Free energy of the three-state Potts antiferromagnet on the king's-move lattice

The infinite king's-move lattice has a site at each integer (x,y). Bonds join sites that differ by (1,0), (0,1), (1,−1) or (1,1). Each site has one of the colours a, b, c, and δᵢⱼ is 1 for equal colours and 0 otherwise. The Boltzmann weight has a factor (1/2)^δᵢⱼ for each bond. Bound κ = lim Z^(1/N), where Z sums these weights on a rectangle of N sites with free boundaries. The free energy per site is −kT ln κ.

Bounds are rounded outwards (lower ones down, upper ones up), and the gaps between them come from the printed numbers.

Let λₙ and μₙ be the growth factors of Z per row on an open strip and on a cylinder, with rows of n sites. Building Z column by column instead uses a matrix S that is symmetric, because the weights are mirror symmetric. Rayleigh's principle for S, with half of a strip as trial vector, gives κ^(n−m) ≥ λₙ/λₘ for odd m < n, and tr Sⁿ gives κⁿ ≤ μₙ for even n (Calkin–Wilf).

Each growth factor is the top eigenvalue of a transfer matrix T. Rows equivalent under spatial symmetry or any permutation of the states form one class. Entry (i, j) sums the weights of all rows of class j that can follow one of class i.

Strip of 1, on a alone: λ₁ = 5/2.
Strip of 2, on aa, ab: 32T = [33 96; 24 80], so λ₂ = (113 + 5√457)/64 ≈ 3.4357.
Cylinder of 2, joined both ways round, on aa, ab: 256T = [129 640; 80 464], so μ₂ = (593 + 15√1409)/512 ≈ 2.2579.
Strip of 3, on aaa, aab, aba, abc: 512T = [257 1312 1216 640; 164 936 800 704; 152 800 736 640; 80 704 640 704] maps (27, 20, 18, 16) to (65307, 48812, 43592, 39024), so 65307/27 ≤ 512λ₃ ≤ 48812/20. Numerically, λ₃ ≈ 4.7514.
Cylinder of 3, on aaa, aab, abc: 4096T = [1025 14016 3072; 584 7104 3072; 192 4608 3072] maps (28, 16, 11) to (286748, 163808, 112896), so 163808/16 ≤ 4096μ₃ ≤ 112896/11. Numerically, μ₃ ≈ 2.5009.
Strip of 4, on aaaa, aaab, aaba, aabb, aabc, abab, abac, abba, abbc, abca: 8192T = [2049 10272 18560 4352 6656 17408 13312 8832 4224 5120; 1284 6872 11744 3152 7680 9728 13824 5056 4288 5632; 1160 5872 9088 2080 6144 8320 12288 4096 3712 5120; 1088 6304 8320 2824 9472 6784 15872 3328 5632 5632; 416 3840 6144 2368 8704 5888 13824 2816 3968 5632; 1088 4864 8320 1696 5888 6784 11776 3328 3072 5632; 416 3456 6144 1984 6912 5888 11776 2816 2944 5632; 1104 5056 8192 1664 5632 6656 11264 3648 3328 5120; 528 4288 7424 2816 7936 6144 11776 3328 3392 5632; 320 2816 5120 1408 5632 5632 11264 2560 2816 5120] maps (16, 12, 10, 11, 9, 9, 8, 9, 9, 7) to (865936, 645904, 537376, 600664, 482624, 482912, 432064, 477888, 485952, 381312), so 477888/9 ≤ 8192λ₄ ≤ 600664/11. Numerically, λ₄ ≈ 6.5750.
Cylinder of 4, on aaaa, aaab, aabb, aabc, abab, abac: 65536T = [8193 147712 67584 69632 135168 69632; 4616 74048 28928 67584 57856 67584; 4224 57856 20032 67584 34816 65536; 1088 33792 16896 66560 32768 65536; 4224 57856 17408 65536 45312 69632; 1088 33792 16384 65536 34816 67584] maps (53, 31, 25, 21, 26, 21) to (13141813, 7606120, 6218944, 5153600, 6469248, 5215552), so 7606120/31 ≤ 65536μ₄ ≤ 6469248/26. Numerically, μ₄ ≈ 3.7694.

Each eigenvalue lies between a Rayleigh quotient and the largest ratio (Tv)ᵢ/vᵢ of a positive vector (Collatz–Wielandt), and what follows uses those enclosures unrounded, or the exact values. The table takes the best m, and gives the least gap so far in ln κ over the estimated entropy, Δ ≈ 0.983 per site.
n | m | κ ≥ | κ ≤ | gap/Δ | time
2 | 1 | 1.3742 | 1.5027 | 9.1% | <0.01 s
3 | 1 | 1.3786 | – | 8.8% | <0.01 s
4 | 3 | 1.3838 | 1.3934 | 0.70% | <0.01 s
5 | 3 | 1.3838 | – | 0.70% | <0.01 s
6 | 5 | 1.3839 | 1.3852 | 0.096% | 0.01 s
7 | 5 | 1.3839 | – | 0.096% | <0.01 s
8 | 7 | 1.38395 | 1.38413 | 0.013% | 0.1 s
9 | 7 | 1.38395 | – | 0.013% | 0.1 s
10 | 9 | 1.383951 | 1.383979 | 0.0021% | 1 s
11 | 9 | 1.383951 | – | 0.0021% | 1 s
12 | 11 | 1.3839512 | 1.3839561 | 0.00036% | 15 s

Parity matters here: μ₃^(1/3) = 1.357 is below κ.

Altogether 0.3249425 ≤ ln κ ≤ 0.3249462. With all weights raised to the powers 1 ∓ 0.005, μ₁₂ gives κ ≤ 1.3885259 and κ ≤ 1.3794077. As ln κ is convex in that power, chords to κ ≥ 1.3839512 bound its slope, the mean log weight per site: −0.6601 ≤ ⟨ln w⟩ ≤ −0.6576. So the entropy has 0.9825 ≤ ln κ − ⟨ln w⟩ ≤ 0.9851.